A wire network of nine cells at flux 3/10 per square

· · 1 · ·
2 2 3 4 5
6 7 3 3 ·
· 8 9 · ·

Equal digits mark the unit squares of one cell, and thin wires follow the cells' outlines. With f = 3/10 flux quanta per square, bound the lowest eigenvalue λ of (−i d/ds − a)², where a is the vector potential along a wire and junctions are Kirchhoff. In a superconductor, λ sets the Little–Parks shift of Tc.

Bounds are rounded outwards (lower ones down, upper ones up). Percentages come from the printed bounds.

From the picture's lower left corner, the junctions are at A(2, 3), B(3, 3), C(4, 3), D(0, 2), E(1, 2), F(2, 2), G(4, 2), H(1, 1), I(2, 1), J(3, 1), K(2, 0). A ring of length P whose flux is δ from an integer costs at least (2πδ/P)². Share out each wire's kinetic energy among rings:

cells enclosed | wires | P | flux | level | share | share×level ≥
1 | AB AB′ | 4 | 3/10 | 9π²/400 | 3/10 | 0.0666
2 | AD AF DE EF | 6 | 3/5 | 4π²/225 | 3/10 | 0.0526
4 | BC BG CG | 4 | 3/10 | 9π²/400 | 1/10 | 0.0222
5 | CG CG′ | 4 | 3/10 | 9π²/400 | 1/5 | 0.0444
6 | DE DH EH | 4 | 3/10 | 9π²/400 | 2/5 | 0.0888
7 | EF EH FI HI | 4 | 3/10 | 9π²/400 | 1/10 | 0.0222
8 | HI HK IK | 4 | 3/10 | 9π²/400 | 1/5 | 0.0444
9 | IJ IK JK | 4 | 3/10 | 9π²/400 | 1/10 | 0.0222
2, 3 | AB AD BG DE EF FI GJ IJ | 12 | 3/2 | π²/144 | 3/10 | 0.0205
4, 5 | BC BG CG′ | 6 | 3/5 | 4π²/225 | 3/10 | 0.0526
8, 9 | HI HK IJ JK | 6 | 3/5 | 4π²/225 | 1/5 | 0.0350
1, 3, 4 | AB′ AF BC CG FI GJ IJ | 10 | 3/2 | π²/100 | 1/5 | 0.0197
3, 4, 7 | AB AF BC CG EF EH GJ HI IJ | 10 | 3/2 | π²/100 | 1/10 | 0.0098
3, 4, 9 | AB AF BC CG FI GJ IK JK | 10 | 3/2 | π²/100 | 3/10 | 0.0296
2, 6, 7, 8 | AD AF DH FI HK IK | 10 | 3/2 | π²/100 | 1/10 | 0.0098
1, 2, 3, 6, 7 | AB′ AD BG DH GJ HI IJ | 14 | 12/5 | 4π²/1225 | 1/10 | 0.0032

No wire's shares may exceed 1 in all, and each wire collects share×level from every ring through it. The phase θ is for later.

wire | cells beside it | ℓ | θ = 2πf∫x dy | share used | cost per probability
AB | 1, 3 | 1 | 0 | 1 | 0.0666 + 0.0205 + 0.0098 + 0.0296 = 0.1265
AB′ | 1 | 3 | −3π/5 | 3/5 | 0.0666 + 0.0197 + 0.0032 = 0.0895
AD | 2 | 3 | 0 | 4/5 | 0.0526 + 0.0205 + 0.0098 + 0.0032 = 0.0861
AF | 2, 3 | 1 | −6π/5 | 1 | 0.0526 + 0.0197 + 0.0098 + 0.0296 + 0.0098 = 0.1215
BC | 4 | 1 | 0 | 1 | 0.0222 + 0.0526 + 0.0197 + 0.0098 + 0.0296 = 0.1339
BG | 3, 4 | 2 | −9π/5 | 4/5 | 0.0222 + 0.0205 + 0.0526 + 0.0032 = 0.0985
CG | 4, 5 | 1 | −12π/5 | 9/10 | 0.0222 + 0.0444 + 0.0197 + 0.0098 + 0.0296 = 0.1257
CG′ | 5 | 3 | −3π | 1/2 | 0.0444 + 0.0526 = 0.0970
DE | 2, 6 | 1 | 0 | 1 | 0.0526 + 0.0888 + 0.0205 = 0.1619
DH | 6 | 2 | 0 | 3/5 | 0.0888 + 0.0098 + 0.0032 = 0.1018
EF | 2, 7 | 1 | 0 | 4/5 | 0.0526 + 0.0222 + 0.0205 + 0.0098 = 0.1051
EH | 6, 7 | 1 | −3π/5 | 3/5 | 0.0888 + 0.0222 + 0.0098 = 0.1208
FI | 3, 7 | 1 | −6π/5 | 1 | 0.0222 + 0.0205 + 0.0197 + 0.0296 + 0.0098 = 0.1018
GJ | 3 | 2 | −12π/5 | 1 | 0.0205 + 0.0197 + 0.0098 + 0.0296 + 0.0032 = 0.0828
HI | 7, 8 | 1 | 0 | 7/10 | 0.0222 + 0.0444 + 0.0350 + 0.0098 + 0.0032 = 0.1146
HK | 8 | 2 | −3π/5 | 1/2 | 0.0444 + 0.0350 + 0.0098 = 0.0892
IJ | 3, 9 | 1 | 0 | 1 | 0.0222 + 0.0205 + 0.0350 + 0.0197 + 0.0098 + 0.0032 = 0.1104
IK | 8, 9 | 1 | −6π/5 | 7/10 | 0.0444 + 0.0222 + 0.0296 + 0.0098 = 0.1060
JK | 9 | 2 | −9π/5 | 3/5 | 0.0222 + 0.0350 + 0.0296 = 0.0868

The cheapest wire bounds the whole, so λ ≥ 0.0828, set by GJ. From above, London's trial state has constant modulus. If its phase winds (0, 1, 1, 0, 0, 0, 0, 0, 0) times around the cells, its loop currents 2πj obey Kirchhoff's equations, with lengths as resistances and winding − flux as the source:

4j₁ − j₃ = −3/10
6j₂ − j₃ − j₆ − j₇ = 1 − 3/5
−j₁ − j₂ + 8j₃ − 2j₄ − j₇ − j₉ = 1 − 9/10
−2j₃ + 4j₄ − j₅ = −3/10
−j₄ + 4j₅ = −3/10
−j₂ + 4j₆ − j₇ = −3/10
−j₂ − j₃ − j₆ + 4j₇ − j₈ = −3/10
−j₇ + 4j₈ − j₉ = −3/10
−j₃ − j₈ + 4j₉ = −3/10

Thus j ≈ (−0.0916, 0.0118, −0.0664, −0.1354, −0.1088, −0.1101, −0.1524, −0.1451, −0.1279), and Σj×(right side) ≈ 0.2595. Times 4π², over the total length 30, this gives λ ≤ 0.3415. The windings (0, 1, 1, 0, 0, 0, 0, 1, 0) give the next-lowest value, 0.3467.

Solving on each wire gives an exact count. The levels below k² number Σ⌊kℓ/π⌋ plus the negative pivots of the Hermitian matrix with diagonal Σ cot kℓ and off-diagonals −Σexp(iθ)/sin kℓ.

Here every kℓ is below π, so only the pivots count.

k | pivots, A to K | count
0.513 | 3.61, 3.11, 2.25, 1.98, 3.23, 2.54, 1.41, 2.02, 3.03, 0.127, 0.015 | 0
0.5131 | 3.61, 3.11, 2.25, 1.98, 3.23, 2.54, 1.41, 2.02, 3.02, 0.117, −0.105 | 1

The count gives 0.26316 ≤ λ ≤ 0.26328. The rings reach 31% of that upper bound, and London's exceeds it by 30%.

The three methods at this and other fields:

flux f | rings' bound, best shares | λ | London's bound | windings
1/20 | 0.0158 | 0.0301 to 0.0302 | 0.0306 | (0, 0, 0, 0, 0, 0, 0, 0, 0)
1/10 | 0.0417 | 0.0889 to 0.0890 | 0.101 | (0, 0, 1, 0, 0, 0, 0, 0, 0)
1/5 | 0.0644 | 0.156 to 0.157 | 0.189 | (0, 1, 1, 0, 0, 0, 0, 0, 0)
3/10 | 0.0864 | 0.26316 to 0.26328 | 0.342 | (0, 1, 1, 0, 0, 0, 0, 0, 0)
2/5 | 0.0638 | 0.297 to 0.298 | 0.449 | (0, 1, 1, 1, 0, 0, 0, 1, 0)
1/2 | 0.106 | 0.296 to 0.297 | 0.457 | (0, 1, 2, 0, 1, 1, 0, 1, 0)